Anticommuting sets for the XYZ model on a square

Each site has a spin ½ with Pauli matrices X, Y, Z, and a string is a product of these. Enclose the lowest eigenvalue E₀ of
  (a) H = 3X₁X₂ + 3X₁X₄ + 3X₂X₃ + 3X₃X₄ + 2Y₁Y₂ + 2Y₁Y₄ + 2Y₂Y₃ + 2Y₃Y₄ + Z₁Z₂ + Z₁Z₄ + Z₂Z₃ + Z₃Z₄
  (b) H = −3X₁X₂ − 3X₁X₄ − 3X₂X₃ − 3X₃X₄ − 3Y₁Y₂ − 3Y₁Y₄ − 3Y₂Y₃ − 3Y₃Y₄ + 2Z₁Z₂ + 2Z₁Z₄ + 2Z₂Z₃ + 2Z₃Z₄

Bounds are rounded outwards (lower ones down, upper ones up). Percentages come from the rounded numbers as printed.

(a) Giving each term its own lowest eigenvalue, E₀ ≥ −24. These terms anticommute:
  X₁X₂ with Y₁Y₄, Y₂Y₃, Z₁Z₄, Z₂Z₃
  X₁X₄ with Y₁Y₂, Y₃Y₄, Z₁Z₂, Z₃Z₄
  X₂X₃ with Y₁Y₂, Y₃Y₄, Z₁Z₂, Z₃Z₄
  X₃X₄ with Y₁Y₄, Y₂Y₃, Z₁Z₄, Z₂Z₃
  Y₁Y₂ with Z₁Z₄, Z₂Z₃
  Y₁Y₄ with Z₁Z₂, Z₃Z₄
  Y₂Y₃ with Z₁Z₂, Z₃Z₄
  Y₃Y₄ with Z₁Z₄, Z₂Z₃
A sum Σ aP of mutually anticommuting strings squares to Σ a², so it is at least −√(Σ a²). Splitting the terms into such groups,
  3X₁X₂ + Z₂Z₃ ≥ −√(9 + 1) = −√10
  Z₁Z₂ + 2Y₂Y₃ ≥ −√(1 + 4) = −√5
  2Y₁Y₂ + 3X₂X₃ ≥ −√(4 + 9) = −√13
  3X₁X₄ + 2Y₃Y₄ ≥ −√(9 + 4) = −√13
  3X₃X₄ + 2Y₁Y₄ ≥ −√(9 + 4) = −√13
  Z₁Z₄ + Z₃Z₄ ≥ −2 (term by term)
and E₀ ≥ −2 − √5 − √10 − 3√13 ≥ −18.2150.

Putting a = ⟨P⟩ gives Σ⟨P⟩² ≤ 1 on any such set. These inequalities can be added with weights, even where the sets overlap. The weighted sets
  1 × {X₂X₃, Z₁Z₂}
  2 × {X₂X₃, Y₁Y₂}
  1 × {X₁X₂, Z₂Z₃}
  2 × {X₁X₂, Y₂Y₃}
  1 × {X₃X₄, Z₁Z₄}
  1 × {X₁X₄, Z₃Z₄}
  2 × {X₃X₄, Y₁Y₄}
  2 × {X₁X₄, Y₃Y₄}
add up to 3⟨X₁X₂⟩² + 3⟨X₁X₄⟩² + 3⟨X₂X₃⟩² + 3⟨X₃X₄⟩² + 2⟨Y₁Y₂⟩² + 2⟨Y₁Y₄⟩² + 2⟨Y₂Y₃⟩² + 2⟨Y₃Y₄⟩² + ⟨Z₁Z₂⟩² + ⟨Z₁Z₄⟩² + ⟨Z₂Z₃⟩² + ⟨Z₃Z₄⟩² ≤ 12. By Cauchy–Schwarz, with each squared coupling divided by its coefficient in that sum,
  ⟨H⟩² ≤ 12·(9/3 + 9/3 + 9/3 + 9/3 + 4/2 + 4/2 + 4/2 + 4/2 + 1 + 1 + 1 + 1) = 288,
so E₀ ≥ −12√2 ≥ −16.9706.

For an upper bound, start from the uniform mixture with X₁X₂ = X₁X₄ = X₃X₄ = −1. With c = cos θ and s = sin θ, U = exp(iθG/2) has U†PU = cP + i·sPG if P anticommutes with G. Apply U in turn for
  G = Y₁X₂Z₄, c₁ = 15/17, s₁ = 8/17
  G = X₁Y₃Z₄, c₂ = 12/13, s₂ = −5/13
  G = Z₁Y₂X₄, c₃ = 12/13, s₃ = −5/13
  G = Z₂Y₃X₄, c₄ = 24/25, s₄ = 7/25
Only products of the fixed strings have nonzero means in the starting state, so ⟨X₁X₂⟩ = ⟨X₃X₄⟩ = −c₁c₄ − s₁s₂s₃s₄ = −12448/14365, ⟨X₁X₄⟩ = ⟨X₂X₃⟩ = −c₂c₃ = −144/169, ⟨Y₁Y₂⟩ = c₂s₃c₄ = −288/845, ⟨Y₁Y₄⟩ = −s₁c₄ + c₁s₂s₃s₄ = −29823/71825, ⟨Y₂Y₃⟩ = −c₁c₂c₃s₄ = −3024/14365, ⟨Y₃Y₄⟩ = s₂c₃c₄ = −288/845, ⟨Z₁Z₂⟩ = c₁c₂s₃ = −900/2873, ⟨Z₁Z₄⟩ = −s₁c₂c₃c₄ = −27648/71825, ⟨Z₂Z₃⟩ = s₁s₂s₃c₄ − c₁s₄ = −2589/14365, ⟨Z₃Z₄⟩ = c₁s₂c₃ = −900/2873. This gives ⟨H⟩ = 3·(−12448/14365) + 3·(−144/169) + 3·(−144/169) + 3·(−12448/14365) + 2·(−288/845) + 2·(−29823/71825) + 2·(−3024/14365) + 2·(−288/845) − 900/2873 − 27648/71825 − 2589/14365 − 900/2873 ≤ −14.1181.

Hence −16.9706 ≤ E₀ ≤ −14.1181, a gap of 20% of the trial energy's depth below the spectrum's mean (at 0). Numerically (uncertified) E₀ ≈ −16.4524, so the upper bound has 82% of the slack. In the numerical ground state the sets have Σ⟨P⟩² ≈ 0.91, 0.98, 0.91, 0.98, 0.91, 0.91, 0.98, 0.98. Equality in the bound would need, among other things, ⟨Y₁Y₂⟩ ≈ −0.71, ⟨Y₁Y₄⟩ ≈ −0.71 and ⟨Y₂Y₃⟩ ≈ −0.71, where that state has −0.61, −0.61 and −0.61.

(b) Term by term, E₀ ≥ −32. Grouping the terms,
  −3X₁X₂ + 2Z₂Z₃ ≥ −√(9 + 4) = −√13
  −3Y₁Y₂ − 3X₂X₃ ≥ −√(9 + 9) = −3√2
  −3Y₂Y₃ + 2Z₃Z₄ ≥ −√(9 + 4) = −√13
  −3X₁X₄ − 3Y₃Y₄ ≥ −√(9 + 9) = −3√2
  −3X₃X₄ − 3Y₁Y₄ ≥ −√(9 + 9) = −3√2
  2Z₁Z₂ + 2Z₁Z₄ ≥ −4 (term by term)
and E₀ ≥ −4 − 9√2 − 2√13 ≥ −23.9391.

The weighted sets
  2 × {X₂X₃, Z₁Z₂}
  1 × {X₂X₃, Y₁Y₂}
  2 × {Y₁Y₂, Z₂Z₃}
  3 × {X₁X₂, Y₂Y₃}
  2 × {X₃X₄, Z₁Z₄}
  1 × {X₃X₄, Y₁Y₄}
  2 × {Y₁Y₄, Z₃Z₄}
  3 × {X₁X₄, Y₃Y₄}
add up to 3⟨X₁X₂⟩² + 3⟨X₁X₄⟩² + 3⟨X₂X₃⟩² + 3⟨X₃X₄⟩² + 3⟨Y₁Y₂⟩² + 3⟨Y₁Y₄⟩² + 3⟨Y₂Y₃⟩² + 3⟨Y₃Y₄⟩² + 2⟨Z₁Z₂⟩² + 2⟨Z₁Z₄⟩² + 2⟨Z₂Z₃⟩² + 2⟨Z₃Z₄⟩² ≤ 16. By Cauchy–Schwarz,
  ⟨H⟩² ≤ 16·(9/3 + 9/3 + 9/3 + 9/3 + 9/3 + 9/3 + 9/3 + 9/3 + 4/2 + 4/2 + 4/2 + 4/2) = 512,
so E₀ ≥ −16√2 ≥ −22.6275.

For an upper bound, start from the state with X₁X₂ = Y₁Y₂ = X₃X₄ = Y₃Y₄ = 1. Apply U in turn for
  G = Y₂Z₃X₄, c₁ = 15/17, s₁ = −8/17
  G = X₁Y₃Z₄, c₂ = 4/5, s₂ = 3/5
  G = Z₁X₃Y₄, c₃ = 12/13, s₃ = −5/13
Then ⟨X₁X₂⟩ = ⟨X₃X₄⟩ = c₁c₃ − s₁s₂s₃ = 12/17, ⟨X₁X₄⟩ = ⟨X₂X₃⟩ = s₂ = 3/5, ⟨Y₁Y₂⟩ = ⟨Y₃Y₄⟩ = c₂c₃ = 48/65, ⟨Y₁Y₄⟩ = ⟨Y₂Y₃⟩ = −s₁c₃ − c₁s₂s₃ = 141/221, ⟨Z₁Z₂⟩ = ⟨Z₃Z₄⟩ = −c₁c₂ = −12/17, ⟨Z₁Z₄⟩ = ⟨Z₂Z₃⟩ = s₁s₂c₃ + c₁s₃ = −3/5. This gives ⟨H⟩ = −3·(12/17) − 3·(3/5) − 3·(3/5) − 3·(12/17) − 3·(48/65) − 3·(141/221) − 3·(141/221) − 3·(48/65) + 2·(−12/17) + 2·(−3/5) + 2·(−3/5) + 2·(−12/17) = −1812/85 ≤ −21.3176.

Hence −22.6275 ≤ E₀ ≤ −21.3176, a gap of 6.1% of the trial energy's depth below the spectrum's mean (at 0). Numerically E₀ ≈ −21.4356, so the lower bound has 91% of the slack. In the ground state the sets have Σ⟨P⟩² ≈ 0.85, 0.95, 0.85, 0.95, 0.85, 0.95, 0.85, 0.95. Equality in the bound would need, among other things, ⟨Z₁Z₂⟩ ≈ −0.71, ⟨Z₁Z₄⟩ ≈ −0.71 and ⟨Z₂Z₃⟩ ≈ −0.71, where that state has −0.61, −0.61 and −0.61.